Lower bounds from spin-reflection positivity for a 16-site piece of the square lattice in the attractive Hubbard model

The sites, with one orbital each, lie on a square grid:

 1   2   3
 4   5   6   7   8
     9  10      11  12
        13  14  15  16

The 20 nearest-neighbour bonds are 1–2–3, 4–5–6–7–8, 9–10, 11–12, 13–14–15–16, 1–4, 2–5, 3–6, 5–9, 6–10, 8–11, 10–13, 11–15 and 12–16. The Hamiltonian is H = −Σ tᵢⱼhᵢⱼ + U Σ nᵢ↑nᵢ↓, where hᵢⱼ = Σσ (c†ᵢσ cⱼσ + h.c.) hops along a bond. The hopping tᵢⱼ is −0.3 on the diagonals 1–5, 2–4, 2–6, 3–5, 3–7, 4–9, 5–10, 6–9, 7–10, 7–11, 8–12, 9–13, 10–14, 11–14, 11–16 and 12–15, and 1 on the other bonds, with U = −3.

E(N) is the lowest energy of this finite lattice model with N electrons. We certify E(4) and its even neighbours.

Bounds are rounded outwards (lower ones down, upper ones up), unless marked ≈. Differences and percentages come from the printed numbers, and errors marked < are rounded up.

Every multiplet of 4 electrons has a state with two of each spin. Its amplitudes form a 120×120 matrix W, indexed by the up and down occupations a and b. H acts as L(W) = TW + WT + D∘W, where T is the one-body operator for two spinless fermions, ∘ multiplies entries and D(a, b) = −3a·b. So D is minus a Gram matrix.

Replacing a Hermitian W by |W| can't raise that term and changes no other, so some lowest state has W₀ ⪰ 0 (Lieb). If W ≻ 0 and L(W) ⪰ eW, then E(4) tr(W₀W) = tr(W₀L(W)) ≥ e tr(W₀W). This matrix form of Barta's bound needs only 120×120 factorizations for 14,400 amplitudes. The one-electron levels are −2.195, −1.906, −1.595, −1.471, −1.208, −1.003, −0.780, −0.668, −0.193, −0.043, 0.701, 0.798, 1.559, 1.850, 2.727 and 3.427. W = 1 has L(W) = 2T − 6, so the lowest two give e ≈ 2×(−4.101) − 6 = −14.202. The best determinant found gives −9.79449 and a converged Lanczos vector −10.47685. Errors below are measured from the latter, as shares of the correlation energy between the two, 0.68236.

The matrix exp(−βT) is a number-projected BCS state, and multiplying its entries by exp(−gD), a Gutzwiller factor, keeps it positive. With tr W² = 1 and δ = 10⁻⁷ added to the diagonal, the largest e and the Rayleigh quotient bracket E(4) (a dash is below −100):

β | g = 0 | g = 0.05 | g = 0.1 | g = 0.2 | g = 0.3
0.3 | [−11.9, −9.3] | [−12.1, −9.1] | [−12.3, −8.8] | [−12.7, −8.3] | [−13.0, −7.8]
0.5 | [−27, −9.81] | [−11.38, −9.75] | [−11.6, −9.60] | [−12.1, −9.1] | [−12.5, −8.5]
0.7 | [−80, −9.91] | [−17.9, −9.98] | [−11.17, −9.93] | [−11.6, −9.56] | [−12.0, −9.0]
1.5 | [–, −9.76] | [−33, −10.03] | [−16.3, −10.19] | [−11.28, −10.16] | [−11.21, −9.77]
3 | [–, −9.51] | [−40, −9.80] | [−23, −10.02] | [−14.8, −10.20] | [−13.0, −10.01]
10 | [–, −9.3] | [−51, −9.56] | [−32, −9.78] | [−23, −10.04] | [−19.7, −9.98]

The best lower bound here, at β = 0.7 and g = 0.1, errs by 102%, and the best upper bound, at β = 3 and g = 0.2, by 41%. The latter state's own lower bound is worse than that of W = 1. Lanczos vectors grown from W = 1 needn't be positive, so δ is tuned for their lower bounds.

steps | least eigenvalue of W | δ | E(4) ≥ | error | E(4) ≤ | error
4 | −0.02 | 0.1 | −11.88 | 206% | −9.866 | 90%
8 | −0.003 | 0.03 | −11.35 | 128% | −10.347 | 19%
12 | −0.008 | 0.1 | −12.32 | 270% | −10.438 | 5.7%
16 | −0.02 | 0.3 | −12.70 | 326% | −10.463 | 2.0%
24 | 5×10⁻⁵ | 0.001 | −11.16 | 100% | −10.47673 | 0.018%
32 | 10⁻⁴ | 10⁻⁴ | −10.564 | 13% | −10.47685 | <0.002%

After 98 Lanczos steps, W's eigenvalues begin 0.804, 0.303, 0.280, 0.193 and 0.163. With δ = 10⁻⁹ it proves −10.47686 ≤ E(4) ≤ −10.47685, in 0.1 s. Other sectors go the same way.

N | size of W | free electrons | E(N) ≥ | E(N) ≤ | E(N) − E(N − 2)
2 | 16 | −4.390 | −5.4289 | −5.4288 | –
4 | 120 | −8.202 | −10.4769 | −10.4768 | [−5.0481, −5.0479]
6 | 560 | −11.392 | −15.2874 | −15.2873 | [−4.8106, −4.8104]

So at N = 4 the next pair costs 0.2373 to 0.2377 more than the last, against 0.622 for free electrons.